Is there a gap in a qubit chain with the move 011 ↔ 101?

Each site of an infinite chain has the states |0⟩, |1⟩, and H = Σhᵢ, where hᵢ acts on 3 consecutive sites as 3P₁ + P₂, with orthogonal projectors on
P₁: 3|011⟩ − 2|101⟩
P₂: the span of |010⟩, |110⟩, |111⟩
Bound Δ, the infimum of the positive spectrum over all finite defects and domain walls between zero-energy states.

All bounds are rounded outwards (lower ones down, upper ones up). The percentage width comes from the printed bounds, as does the percentage after “at least”, which is rounded down.

The moves conserve the count N(1). Up to period 3, the repeating pattern on which no term acts is 0.

Upper bounds. H maps a finite defect in such patterns only to other shapes and positions of it, and any positive level among these is at least Δ. A search of hundreds of defects for low levels gave these examples:
- …000 11001 000… and …000 101001 000… form a closed class, which stays in place. On it 13H = [[53,−18], [−18,51]]. Here the lowest level is (52 − 5√13)/13 ≤ 2.614.
- …000 11 000… and …000 101 000… form a closed class, which stays in place. On it 13H = [[40,−18], [−18,38]]. Here the lowest level is (39 − 5√13)/13 ≤ 1.614.
- …000 1 000… cannot move. On it H = 1.

On 4 sites, h₁+h₂ splits the strings on which it acts into connected classes:
0010 (and 2 more with this spectrum): 1
0011 0101: [[27,−18], [−18,25]]/13, characteristic polynomial 13x² − 52x + 27, eigenvalues (26 − 5√13)/13, (26 + 5√13)/13
0110 1010: [[40,−18], [−18,25]]/13, eigenvalues 1, 4
0111 1011 1101: [[40,−18,0], [−18,39,−18], [0,−18,25]]/13, characteristic polynomial 169x³ − 1352x² + 2887x − 1380, eigenvalues 0.671, 2.54, 4.79
1110 (and 1 more with this spectrum): 2

On 5 sites, h₁+h₂+h₃ has these classes:
00010 (and 6 more with this spectrum): 1
00011 00101: [[27,−18], [−18,25]]/13, characteristic polynomial 13x² − 52x + 27, eigenvalues (26 − 5√13)/13, (26 + 5√13)/13
00110 01010: [[40,−18], [−18,38]]/13, characteristic polynomial 13x² − 78x + 92, eigenvalues (39 − 5√13)/13, (39 + 5√13)/13
00111 01011 01101 10011 10101: [[40,−18,0,0,0], [−18,52,−18,0,0], [0,−18,52,0,−18], [0,0,0,27,−18], [0,0,−18,−18,37]]/13, eigenvalues 0.699, 1.78, 3.02, 4.44, …
01100 10100: [[40,−18], [−18,25]]/13, eigenvalues 1, 4
01110 10110 11010: [[53,−18,0], [−18,52,−18], [0,−18,38]]/13, characteristic polynomial 169x³ − 1859x² + 6098x − 5788, eigenvalues 1.67, 3.54, 5.79
01111 10111 11011 11101: [[53,−18,0,0], [−18,52,−18,0], [0,−18,52,−18], [0,0,−18,38]]/13, characteristic polynomial 169x⁴ − 2535x³ + 13210x² − 27912x + 19912, eigenvalues 1.52, 2.75, 4.58, 6.15
11100: 2
11110 (and 1 more with this spectrum): 3

A short certificate, checked exactly, is M = 0.68{h₁,h₂} + 0.32{h₂,h₃} + {h₁,h₃} + ΣᵢΣ_P aᵢ(P) g(P) Pᵢ ≥ 0, where h = Σg(P) P:
projector | g | a₁, a₂, a₃ | g − Σa
P₁ | 3 | 0, −0.4, 2.53 | 0.87
P₂ | 1 | 0.01, 0.11, 0.01 | 0.87
The anticommutators have total weight 1 at each distance up to 2, as in H², and farther terms commute and have products ≥ 0. So the translates of M add up to at most H² − 0.87H, and Δ ≥ 0.87.

Lower bounds. Let εₘ be the least nonzero level of m consecutive terms with open ends. Terms more than 2 apart commute, so their products are ≥ 0, and ‖h‖ ≤ 3. Squaring the block and adding its translates, as Knabe did, then gives Δ ≥ (mεₘ − 2² × 3)/(m − 2), which no length below makes positive. More flexibly, a semidefinite program makes Σᵢⱼhᵢhⱼ/(m − |i − j|) − γΣhᵢ/m + Y⊗1 − 1⊗Y ≥ 0 on the block, where Y acts on the excited states of m − 1 terms, within each class of strings that they connect. Over all translates Y cancels and only distant products are missing, so H² ≥ γH and Δ ≥ γ.
m | largest matrix | εₘ ≥ | in the class of | unknowns in Y | γ | seconds
3 | 5 | 0.6132 | 00011 | 17 | 0.999999 | 0.07
4 | 9 | 0.6132 | 000011 | – | not run | 0.02
5 | 14 | 0.6132 | 0000011 | – | not run | 0.04
6 | 28 | 0.6132 | 00000011 | – | not run | 0.05
7 | 48 | 0.6132 | 000000011 | – | not run | 0.09
8 | 90 | 0.6132 | 0000000011 | – | not run | 0.1
9 | 165 | 0.6132 | 00000000011 | – | not run | 0.3

What mattered at m = 3. Each version of that inequality is limited by a worst block state (uncertified), whose products at distance 0, 1, … add up to about the best γ, in units of its energy. With Y = 0 it has 14, 47, 39% of its energy on successive terms, whereas Y forces equal shares.
version | % of its energy in the leading parts of h | products by distance | γ
Y = 0 | P₁: 53, P₂: 47 | 2.062, −0.628, −1.816 | none
full | P₂: 100 | 1.000, ≈0, ≈0 | 0.999999

So 0.999999 ≤ Δ ≤ 1, a width of under 0.001% of the upper bound. The level ε₉ ≤ 0.6133, with ≈0, ≈0, ≈0, ≈0, ≈0, ≈0, ≈0, 86, 14% of its energy on successive terms (averaged over its degenerate states), lies at least 38% below Δ: the ends put it inside the bulk gap.